C⁴⁺ with a screening length of 15, lowest ³Pᵉ state: a lower bound from the local energy, built term by term

Electrons 1 and 2 move around a fixed nucleus of charge 6. Their distances from it are a and b, and from each other u, and ∇ acts on the coordinates of both. A plasma screens each interaction over a length of 15. E is the lowest level with orbital angular momentum 1 and even parity. In atomic units
  H = −∇²/2 + V, with V = −6 exp(−a/15)/a − 6 exp(−b/15)/b + exp(−u/15)/u.
A large variational calculation gives E ≈ −7.34175 (computed). The task is to prove a lower bound without a basis set.

For x ≥ 0, 1 − 2x/(2 + x) ≤ exp(−x) ≤ 1 − 12x/(12 + 6x + x²). So for lower bounds V may be replaced by the smaller, rational
  V = −6/a − 6/b + 1/u + 1080/(2700 + 90a + a²) + 1080/(2700 + 90b + b²) − 2/(30 + u).
The configurations are |a − b| ≤ u ≤ a + b. The cosines of the triangle's angles at 1, 2 and the nucleus are c₁ = (a² + u² − b²)/(2au), c₂ = (b² + u² − a²)/(2bu) and c = (a² + b² − u²)/(2ab). The Cartesian coordinates x₁, y₁, x₂, y₂ are measured from the nucleus. The lowest state with angular momentum 0 about the z axis is unique and has no nodes beyond those that its symmetry forces, so it is χ times a function of a, b and u that is symmetric in a and b, where χ = x₁y₂ − y₁x₂. As ∇²χ = 0, ∇²(χf) = χΔf, where Δf = ∇²f + 2∇χ·∇f/χ. Then
  |∇a|² = 1, |∇b|² = 1, |∇u|² = 2, ∇a·∇b = 0, ∇a·∇u = c₁, ∇b·∇u = c₂, Δa = 4/a, Δb = 4/b, Δu = 8/u.

The local energy of φ = χ exp(−S) is
  W = Hφ/φ = V + ΔS/2 − |∇S|²/2.
For any state ψ of this form, integration by parts gives ⟨ψ|H − W|ψ⟩ = ∫|∇ψ − ψ∇φ/φ|²/2 ≥ 0, so E ≥ inf W (Barta's inequality). Here S must be finite inside the region. It may have cusps, but no kink across a surface, which would add a delta function to W. W is concave in the coefficients of S, so optimizing them is a convex problem with one constraint for each configuration, and only a few constraints are active. Adding a multiple of f to S changes W at the rate Δf/2 − ∇S·∇f. It can raise the best bound by at most its coefficient times the sum of these rates, weighted by the active constraints' Lagrange multipliers. Limits are for ε → 0⁺. Where W diverges, the constraint is that its leading coefficient is not negative, and the rates are those of that coefficient. The rates use the printed coefficients. Multipliers and optimized values are only computed. The multipliers add up to 1, apart from those where W diverges, and negligible ones are left out. “Proved” means that W ≥ the bound, with its denominators cleared, was verified rigorously for all configurations by Bernstein subdivision. Proved bounds are rounded down, and the gaps and their percentages come from the bounds and E as printed.

Start with S = α(a + b) + βu, for which
  W = 2(α − 3)/a + 2(α − 3)/b + (4β + 1)/u − α² − β² − αβc₁ − αβc₂ + 1080/(2700 + 90a + a²) + 1080/(2700 + 90b + b²) − 2/(30 + u).
With β = 0 and α = 3, E ≥ −9.01 is proved, which leaves a gap of 1.7 to the computed E.
At the optimum, the active constraints are:
  (1) a = 2/ε, b = 1/ε, u = 1/ε (both far away, in line on the same side of the nucleus): W → −α² − β², multiplier 0.993
  (2) a = 0.5/ε, b = 0.5/ε, u = 1/ε (both far away, in line on opposite sides of the nucleus): W → −α² − 2αβ − β², multiplier 0.007
  (3) a = 1 + ε, b = ε, u = 1 (electron 2 at the nucleus, in line on the same side of the nucleus): εW → 2α − 6, multiplier 3

Each new term comes from a scan of simple ones, with constants sized from the variational wave function. Every candidate in turn is added, with all the coefficients roughly optimized, and one is picked by how much of the gap it closes, with a penalty for a long Δf. The other candidates shown are sampled afterwards, favouring those that gain, but leaving out any that beat it or nearly tie. Pairs of the candidates shown are tried too, though some may be skipped. A pair is kept only if it looks clearly better than those tried that include the term picked and have no tiny coefficient. The search also tries dropping a term that it added earlier, or changing any constant in it. These tries are reported only when they are adopted.

Round 1. About 100 candidates are tried for a term γf, including these:
  f = ln(10 + a + b + u), Δf = 4/(a(10 + a + b + u)) + 4/(b(10 + a + b + u)) + 8/(u(10 + a + b + u)) − 2(2 + c₁ + c₂)/(10 + a + b + u)².
  f = b²/(a + u) + a²/(b + u), Δf = 10/(a + u) − 4b²/(a(a + u)²) − 8b²/(u(a + u)²) − 4bc₂/(a + u)² + 2b²(3 + 2c₁)/(a + u)³ + 10/(b + u) − 4a²/(b(b + u)²) − 8a²/(u(b + u)²) − 4ac₁/(b + u)² + 2a²(3 + 2c₂)/(b + u)³.
  f = ln(0.3 + a) + ln(0.3 + b), Δf = 4/(a(0.3 + a)) − 1/(0.3 + a)² + 4/(b(0.3 + b)) − 1/(0.3 + b)².
  f = u²/(5 + u), Δf = 20/(5 + u) − 16u/(5 + u)² + 4u²/(5 + u)³.
  f = ln(3 + a) + ln(3 + b), Δf = 4/(a(3 + a)) − 1/(3 + a)² + 4/(b(3 + b)) − 1/(3 + b)².
  f = (a − b)²/(5 + u), Δf = 8(a − b)/(a(5 + u)) − 8(a − b)/(b(5 + u)) + 4/(5 + u) − 8(a − b)²/(u(5 + u)²) + 4(a − b)(c₂ − c₁)/(5 + u)² + 4(a − b)²/(5 + u)³.
With all the coefficients optimized again:
  f | rates at (1), (2), (3) | weighted sum | best γ | bound
  ln(10 + a + b + u) | 0, 0, 0.17 | 0.51 | no gain (meaning under about 1% of what is left to gain)
  b²/(a + u) + a²/(b + u) | −4.7, −2, −2 | −11 | −0.065 | −8.51
  ln(0.3 + a) + ln(0.3 + b) | 0, 0, 6.7 | 20 | 0.37 | −7.70
  u²/(5 + u) | 0, −6, 0 | −0.042 | no gain
  ln(3 + a) + ln(3 + b) | 0, 0, 0.67 | 2.0 | 2.8 | −7.55
  (a − b)²/(5 + u) | 0, 0, −0.67 | −2.0 | no gain
Keep ln(3 + a) + ln(3 + b), so that S = α(a + b) + βu + γ(ln(3 + a) + ln(3 + b)).
With γ = 3, β = −0.074 and α = 2.1, E ≥ −7.57 is proved, which leaves a gap of 0.23.
At the optimum, the active constraints are:
  (1) a = 0.72, b = 0.72, u = 1.44 (in line on opposite sides of the nucleus): multiplier 0.52
  (2) a = 1.84, b = 0.41, u = 1.43 (in line on the same side of the nucleus): multiplier 0.48
Constraint (1) lies on a = 0.5u, b = 0.5u, where
  W = (8α + 4β − 23)/u + 2160/(2700 + 45u + 0.25u²) + 8γ/(u(3 + 0.5u)) − γ/(3 + 0.5u)² − 2/(30 + u) − (α + β + γ/(3 + 0.5u))².

Round 2. About 100 candidates are tried for a term δf, including these:
  f = b²/(a + u) + a²/(b + u).
  f = (a − b)²/(5 + a + b)², Δf = 8(a − b)/(a(5 + a + b)²) − 8(a − b)/(b(5 + a + b)²) + 4/(5 + a + b)² − 8(a − b)²/(a(5 + a + b)³) − 8(a − b)²/(b(5 + a + b)³) + 12(a − b)²/(5 + a + b)⁴.
  f = (a − b)²/(0.5 + u), Δf = 8(a − b)/(a(0.5 + u)) − 8(a − b)/(b(0.5 + u)) + 4/(0.5 + u) − 8(a − b)²/(u(0.5 + u)²) + 4(a − b)(c₂ − c₁)/(0.5 + u)² + 4(a − b)²/(0.5 + u)³.
  f = (a − b)²/(5 + u).
With all the coefficients optimized again:
  f | rates at (1), (2) | weighted sum | best δ | bound
  b²/(a + u) + a²/(b + u) | 1.4, −7.3 | −2.8 | −0.075 | −7.438
  (a − b)²/(5 + a + b)² | 0.048, −0.14 | −0.042 | −1.5 | −7.509
  (a − b)²/(0.5 + u) | 1.0, −6.7 | −2.7 | −0.058 | −7.433
  (a − b)²/(5 + u) | 0.31, −1.5 | −0.56 | −0.20 | −7.464
Keep (a − b)²/(0.5 + u), so that S = α(a + b) + βu + γ(ln(3 + a) + ln(3 + b)) + δ(a − b)²/(0.5 + u).
With δ = −0.06, γ = 1.2, β = −0.103 and α = 2.6, E ≥ −7.434 is proved, which leaves a gap of 0.092.
At the optimum, the active constraints are:
  (1) a = 0.73, b = 0.73, u = 1.12 (100° apart as seen from the nucleus): multiplier 0.67
  (2) a = 1.86, b = 0.59, u = 1.52 (47° apart as seen from the nucleus): multiplier 0.33
  (3) a = ε + ε², b = ε², u = ε (both at the nucleus, in line on the same side of the nucleus): ε²W → 2α + 2γ/3 − 6, multiplier 0.26
Constraint (1) lies on a = b, where
  W = −β²(4b² − u²)/(4b²) + 4(α − 3)/b + (4β + 1)/u + 2δ/(0.5 + u) + 2160/(2700 + 90b + b²) + 4γ/(b(3 + b)) − γ/(3 + b)² − 2/(30 + u) − (α + 0.5βu/b + γ/(3 + b))².

Round 3. About 90 candidates are tried for a term ηf, including these:
  f = ln(1 + u), Δf = 8/(u(1 + u)) − 2/(1 + u)².
  f = 1/(10 + a + b + u), Δf = −4/(a(10 + a + b + u)²) − 4/(b(10 + a + b + u)²) − 8/(u(10 + a + b + u)²) + 4(2 + c₁ + c₂)/(10 + a + b + u)³.
  f = ln(5 + u²), Δf = 20/(5 + u²) − 8u²/(5 + u²)².
  f = abu/(3 + a + b + u)².
  f = abu/(1 + a + b + u)².
With all the coefficients optimized again:
  f | rates at (1), (2), (3) | weighted sum | best η | bound
  ln(1 + u) | −0.56, 0.43, 0 | −0.23 | −0.22 | −7.387
  1/(10 + a + b + u) | 0.0093, 0.00081, −0.02 | 0.0013 | 23 | −7.414
  ln(5 + u²) | −0.061, 0.71, 0 | 0.19 | 0.25 | −7.389
  abu/(3 + a + b + u)² | −0.017, −0.0092, 0 | −0.014 | −0.50 | −7.426
  abu/(1 + a + b + u)² | −0.062, −0.028, 0 | −0.051 | −0.56 | −7.408
Keep ln(1 + u), so that S = α(a + b) + βu + γ(ln(3 + a) + ln(3 + b)) + δ(a − b)²/(0.5 + u) + η ln(1 + u).
With η = −0.22, δ = −0.06, γ = 1.37, β = −0.01 and α = 2.544, E ≥ −7.389 is proved, which leaves a gap of 0.047.
At the optimum, the active constraints are:
  (1) a = 0.77, b = 0.77, u = 1.37 (126° apart as seen from the nucleus): multiplier 0.49
  (2) a = 1.13, b = 0.5, u = 0.92 (53° apart as seen from the nucleus): multiplier 0.47
  (3) a = 530.8, b = 0.8, u = 531.6 (in line on opposite sides of the nucleus): multiplier 0.04
  (4) a = ε + ε², b = ε², u = ε (both at the nucleus, in line on the same side of the nucleus): ε²W → 2α + 2γ/3 − 6, multiplier 0.16

Round 4. About 90 candidates are tried for a term ζf, including these:
  f = au/(1 + a + u)² + bu/(1 + b + u)².
  f = au/(a + b + u) + bu/(a + b + u), Δf = 2(4a²b − a²u + 4ab² − 4abu + 2au² − b²u + 2bu²)/(abu(a + b + u)).
  f = au/(2 + a + u)² + bu/(2 + b + u)².
  f = (a − b)²/(2 + a + b)³, Δf = 8(a − b)/(a(2 + a + b)³) − 8(a − b)/(b(2 + a + b)³) + 4/(2 + a + b)³ − 12(a − b)²/(a(2 + a + b)⁴) − 12(a − b)²/(b(2 + a + b)⁴) + 24(a − b)²/(2 + a + b)⁵.
  f = (b − u)²/(0.3 + a)² + (a − u)²/(0.3 + b)².
With all the coefficients optimized again:
  f | rates at (1), (2), (3), (4) | weighted sum | best ζ | bound
  au/(1 + a + u)² + bu/(1 + b + u)² | −0.20, 0.0018, −0.0011, 0 | −0.097 | −0.092 | −7.380
  au/(a + b + u) + bu/(a + b + u) | −0.710, 0.779, −2.15, 0.5 | 0.012 | no gain
  au/(2 + a + u)² + bu/(2 + b + u)² | −0.15, 0.068, −0.0011, 0 | −0.042 | −0.33 | −7.378
  (a − b)²/(2 + a + b)³ | 0.045, −0.0020, 0.000018, 0 | 0.021 | 1.1 | −7.375
  (b − u)²/(0.3 + a)² + (a − u)²/(0.3 + b)² | −3.3, 1.4, −3.8, 0 | −1.1 | −0.0018 | −7.386
Keep (a − b)²/(2 + a + b)³, so that S = α(a + b) + βu + γ(ln(3 + a) + ln(3 + b)) + δ(a − b)²/(0.5 + u) + η ln(1 + u) + ζ(a − b)²/(2 + a + b)³.
With ζ = 1.1, η = −0.24, δ = −0.082, γ = 1.55, β = −0.002 and α = 2.497, E ≥ −7.376 is proved, which leaves a gap of 0.034.
At the optimum, the active constraints are:
  (1) a = 1.06, b = 0.51, u = 1.09 (80° apart as seen from the nucleus): multiplier 0.83
  (2) a = 0.85, b = 0.85, u = 1.7 (in line on opposite sides of the nucleus): multiplier 0.1
  (3) a = 501, b = 1, u = 502 (in line on opposite sides of the nucleus): multiplier 0.05
  (4) a = 0.54, b = 0.54, u = 0.35 (38° apart as seen from the nucleus): multiplier 0.02
  (5) a = 1 + ε, b = ε, u = 1 (electron 2 at the nucleus, in line on the same side of the nucleus): εW → 2α + 2γ/3 − 8δ/3 − 2ζ/9 − 6, multiplier 0.039

Round 5. About 80 candidates are tried for a term κf, including these:
  f = ln(5 + u²).
  f = au/(1 + a + u)² + bu/(1 + b + u)².
  f = u², Δf = 20. It makes ε²W → −4κ² at a = 1/ε + 1, b = 1, u = 1/ε, so κ = 0.
  f = (a − b)²/(5 + u).
With all the coefficients optimized again:
  f | rates at (1), (2), (3), (4), (5) | weighted sum | best κ | bound
  ln(5 + u²) | 0.37, −1.3, −0.022, 1.7, 0 | 0.21 | 0.033 | −7.370
  au/(1 + a + u)² + bu/(1 + b + u)² | −0.10, −0.18, −0.0022, 1.4, 0.5 | −0.054 | −0.095 | −7.372
  (a − b)²/(5 + u) | −0.025, 0.30, 2.9, 0.37, −0.67 | 0.14 | 0.045 | −7.372
Keep ln(5 + u²), so that S = α(a + b) + βu + γ(ln(3 + a) + ln(3 + b)) + δ(a − b)²/(0.5 + u) + η ln(1 + u) + ζ(a − b)²/(2 + a + b)³ + κ ln(5 + u²).
With κ = 0.03, ζ = 1, η = −0.21, δ = −0.085, γ = 1.35, β = −0.027 and α = 2.55, E ≥ −7.371 is proved, which leaves a gap of 0.029.
At the optimum, the active constraints are:
  (1) a = 1.23, b = 0.57, u = 1.36 (90° apart as seen from the nucleus): multiplier 0.905
  (2) a = 0.57, b = 0.57, u = 0.41 (42° apart as seen from the nucleus): multiplier 0.09
  (3) a = 501, b = 1, u = 502 (in line on opposite sides of the nucleus): multiplier 0.005
  (4) a = ε + ε², b = ε², u = ε (both at the nucleus, in line on the same side of the nucleus): ε²W → 2α + 2γ/3 − 6, multiplier 0.14
  (5) a = 0.7 + ε, b = ε, u = 0.7 (electron 2 at the nucleus, in line on the same side of the nucleus): the coefficient of 1/ε in W, multiplier 0.053

Round 6. About 60 candidates are tried for a term νf, including these:
  f = b/(1 + a + u) + a/(1 + b + u).
  f = (a − b)²/(0.5 + a + b)², Δf = 8(a − b)/(a(0.5 + a + b)²) − 8(a − b)/(b(0.5 + a + b)²) + 4/(0.5 + a + b)² − 8(a − b)²/(a(0.5 + a + b)³) − 8(a − b)²/(b(0.5 + a + b)³) + 12(a − b)²/(0.5 + a + b)⁴.
  f = ln(0.5 + a + b), Δf = 4/(a(0.5 + a + b)) + 4/(b(0.5 + a + b)) − 2/(0.5 + a + b)².
  f = (a − b)²/(5 + a + b)².
With all the coefficients optimized again:
  f | rates at (1), (2), (3), (4), (5) | weighted sum | best ν | bound
  b/(1 + a + u) + a/(1 + b + u) | −0.011, −1.5, 0.0072, 2, 0.35 | 0.15 | 0.069 | −7.3615
  (a − b)²/(0.5 + a + b)² | 0.083, 0.74, 0.0088, 0, −3.1 | −0.023 | no gain
  ln(0.5 + a + b) | −0.42, 0.41, −0.0071, 4, 1.7 | 0.31 | 0.030 | −7.3640
  (a − b)²/(5 + a + b)² | −0.0028, 0.053, 0.0085, 0, −0.097 | −0.0029 | no gain
Keep b/(1 + a + u) + a/(1 + b + u), so that S = α(a + b) + βu + γ(ln(3 + a) + ln(3 + b)) + δ(a − b)²/(0.5 + u) + η ln(1 + u) + ζ(a − b)²/(2 + a + b)³ + κ ln(5 + u²) + ν(b/(1 + a + u) + a/(1 + b + u)).
With ν = 0.07, κ = 0.11, ζ = 0.6, η = −0.09, δ = −0.099, γ = 0.7, β = −0.098 and α = 2.699, E ≥ −7.3621 is proved, which leaves a gap of 0.020.

In all, S = 2.699(a + b) − 0.098u + 0.7(ln(3 + a) + ln(3 + b)) − 0.099(a − b)²/(0.5 + u) − 0.09 ln(1 + u) + 0.6(a − b)²/(2 + a + b)³ + 0.11 ln(5 + u²) + 0.07(b/(1 + a + u) + a/(1 + b + u))
gives E ≥ −7.3621. The gap is 1.2% of the first one. Optimized, all the terms give −7.362, and leaving out one that was added earlier would give:
  without ln(3 + a) + ln(3 + b): −7.505
  without (a − b)²/(0.5 + u): −7.468
  without ln(1 + u): −7.365
  without (a − b)²/(2 + a + b)³: −7.369
  without ln(5 + u²): −7.374